Entropy of a five-state model with exclusions on the square lattice

Each site of the infinite square lattice is in one of the states a, b, c, d, e. Nearest neighbours may not form the pairs ad, ae, bd, be, cc, ce or dd, in either order. All allowed configurations have weight 1. Bound κ = lim Z^(1/N), where Z sums these weights on a rectangle of N sites with free boundaries. The entropy per site is ln κ.

Bounds are rounded outwards (lower ones down, upper ones up), and the gaps between them come from the printed numbers.

Let λₙ and μₙ be the growth factors of Z per row on an open strip and on a cylinder, with rows of n sites. Building Z column by column instead uses a matrix S that is symmetric, because the weights are mirror symmetric. Rayleigh's principle for S, with half of a strip as trial vector, gives κ^(n−m) ≥ λₙ/λₘ for odd m < n, and tr Sⁿ gives κⁿ ≤ μₙ for even n (Calkin–Wilf).

Each growth factor is the top eigenvalue of a transfer matrix T. Rows equivalent under spatial symmetry or exchanging a with b form one class, as do those joined by a slash, which continue alike. Entry (i, j) sums the weights of all rows of class j that can follow one of class i. Rows that are forbidden, or that nothing can follow, are left out.

Strip of 1, on a, c, d, e: T = [2 1 0 0; 2 0 1 0; 0 1 0 1; 0 0 1 1] has the characteristic factor x³ − 3x² − 2x + 7, so λ₁ ≈ 2.8342.
Strip of 2, on aa/ab, ac, cd, de, ee: T = [4 4 0 0 0; 4 2 1 0 0; 0 2 1 1 0; 0 0 1 1 1; 0 0 0 2 1] maps (63, 51, 17, 3, 1) to (456, 371, 122, 21, 7), so 21/3 ≤ λ₂ ≤ 371/51. Numerically, λ₂ ≈ 7.2508. Closing it changes nothing, so μ₂ = λ₂.
Strip of 3, on aaa/aab/aba, aac/abc, aca/acb, acd, cac, cdc, cde, dcd, ded, dee, ede, eee: T = [8 8 4 0 2 0 0 0 0 0 0 0; 8 4 4 2 0 0 0 0 0 0 0 0; 8 8 0 0 2 1 0 0 0 0 0 0; 0 4 0 0 2 1 1 0 0 0 0 0; 8 0 4 4 0 0 0 1 0 0 0 0; 0 0 4 4 0 0 0 1 1 0 0 0; 0 0 0 2 0 0 0 1 1 1 0 0; 0 0 0 0 2 1 2 0 0 0 1 0; 0 0 0 0 0 1 2 0 0 0 1 1; 0 0 0 0 0 0 1 0 0 1 1 1; 0 0 0 0 0 0 0 1 1 2 0 1; 0 0 0 0 0 0 0 0 1 2 1 1], so λ₃ ≈ 18.979.
Cylinder of 3, on aaa/aab, aac/abc, dee, eee: T = [8 12 0 0; 8 8 0 0; 0 0 2 1; 0 0 3 1] has the characteristic factor x² − 16x − 32, so μ₃ = 8 + 4√6 ≈ 17.798.
Strip of 4, on aaaa/aaab/aaba/aabb/abab/abba, aaac/aabc/abac/abbc, aaca/aacb/abca/abcb, aacd/abcd, acac/acbc, acdc, acde, caac/cabc, cacd, cdcd, cded, cdee, dcde, dede, deed, deee, edee, eeee: T = [16 16 16 0 8 0 0 4 0 0 0 0 0 0 0 0 0 0; 16 8 16 4 4 0 0 0 2 0 0 0 0 0 0 0 0 0; 16 16 8 0 4 2 0 4 0 0 0 0 0 0 0 0 0 0; 0 8 0 0 4 2 2 4 0 0 0 0 0 0 0 0 0 0; 16 8 8 4 4 2 0 0 2 1 0 0 0 0 0 0 0 0; 0 0 8 4 4 2 0 0 2 1 1 0 0 0 0 0 0 0; 0 0 0 4 0 0 0 0 2 1 1 1 0 0 0 0 0 0; 16 0 16 8 0 0 0 0 0 0 0 0 0 0 0 0 0 0; 0 8 0 0 4 2 2 0 2 1 0 0 1 0 0 0 0 0; 0 0 0 0 4 2 2 0 2 1 1 0 1 1 0 0 0 0; 0 0 0 0 0 2 2 0 0 1 1 0 1 1 0 1 0 0; 0 0 0 0 0 0 2 0 0 0 0 0 1 1 1 1 0 0; 0 0 0 0 0 0 0 0 2 1 1 1 1 1 0 0 1 0; 0 0 0 0 0 0 0 0 0 1 1 1 1 1 0 1 1 1; 0 0 0 0 0 0 0 0 0 0 0 2 0 0 0 0 2 1; 0 0 0 0 0 0 0 0 0 0 1 1 0 1 0 1 2 1; 0 0 0 0 0 0 0 0 0 0 0 0 1 1 1 2 1 1; 0 0 0 0 0 0 0 0 0 0 0 0 0 2 1 2 2 1], so λ₄ ≈ 49.779.
Cylinder of 4, on aaaa/aaab/aabb/abab, aaac/aabc/abac, acac/acbc, acdc, cdcd, cded, dede, deee, eeee: T = [16 32 8 0 0 0 0 0 0; 16 24 4 2 0 0 0 0 0; 16 16 4 4 1 0 0 0 0; 0 8 4 4 1 1 0 0 0; 0 0 4 4 1 2 1 0 0; 0 0 0 2 1 2 1 1 0; 0 0 0 0 1 2 1 2 1; 0 0 0 0 0 1 1 3 1; 0 0 0 0 0 0 2 4 1], so μ₄ ≈ 47.558.

Each eigenvalue lies between a Rayleigh quotient and the largest ratio (Tv)ᵢ/vᵢ of a positive vector (Collatz–Wielandt), and what follows uses those enclosures unrounded, or the exact values. The table takes the best m, and gives the least gap so far in ln κ over the entropy, Δ ≈ 0.964 per site. The time at n = 5 includes finding μ₅.
n | m | κ ≥ | κ ≤ | gap/Δ | time
2 | 1 | 2.5582 | 2.6928 | 5.3% | <0.01 s
3 | 1 | 2.5877 | – | 4.1% | <0.01 s
4 | 3 | 2.6227 | 2.6261 | 0.13% | 0.02 s
5 | 3 | 2.6230 | – | 0.12% | 0.07 s
6 | 5 | 2.62338 | 2.62356 | 0.0071% | 0.6 s
7 | 5 | 2.62338 | – | 0.0071% | 0.7 s
8 | 7 | 2.623390 | 2.623404 | 0.00055% | 16 s

Parity matters here: μ₃^(1/3) = 2.611 is below κ. The trial vector may also weight the states a, b, c, d, e along each side of the strip: (5, 5, 4, 2, 1) lifts √(λ₃/λ₁) from 2.58775 to 2.62315, and (3, 2, 2, 1, 1) lifts √(λ₅/λ₃) from 2.623039 to 2.623387.

Altogether 0.9644673 ≤ ln κ ≤ 0.9644728. With activities exp(∓0.005) for state c, μ₈ gives κ ≤ 2.621102 and κ ≤ 2.625714. By convexity, with κ ≥ 2.623390, its share ρ of the sites obeys 0.1745 ≤ ρ ≤ 0.1771.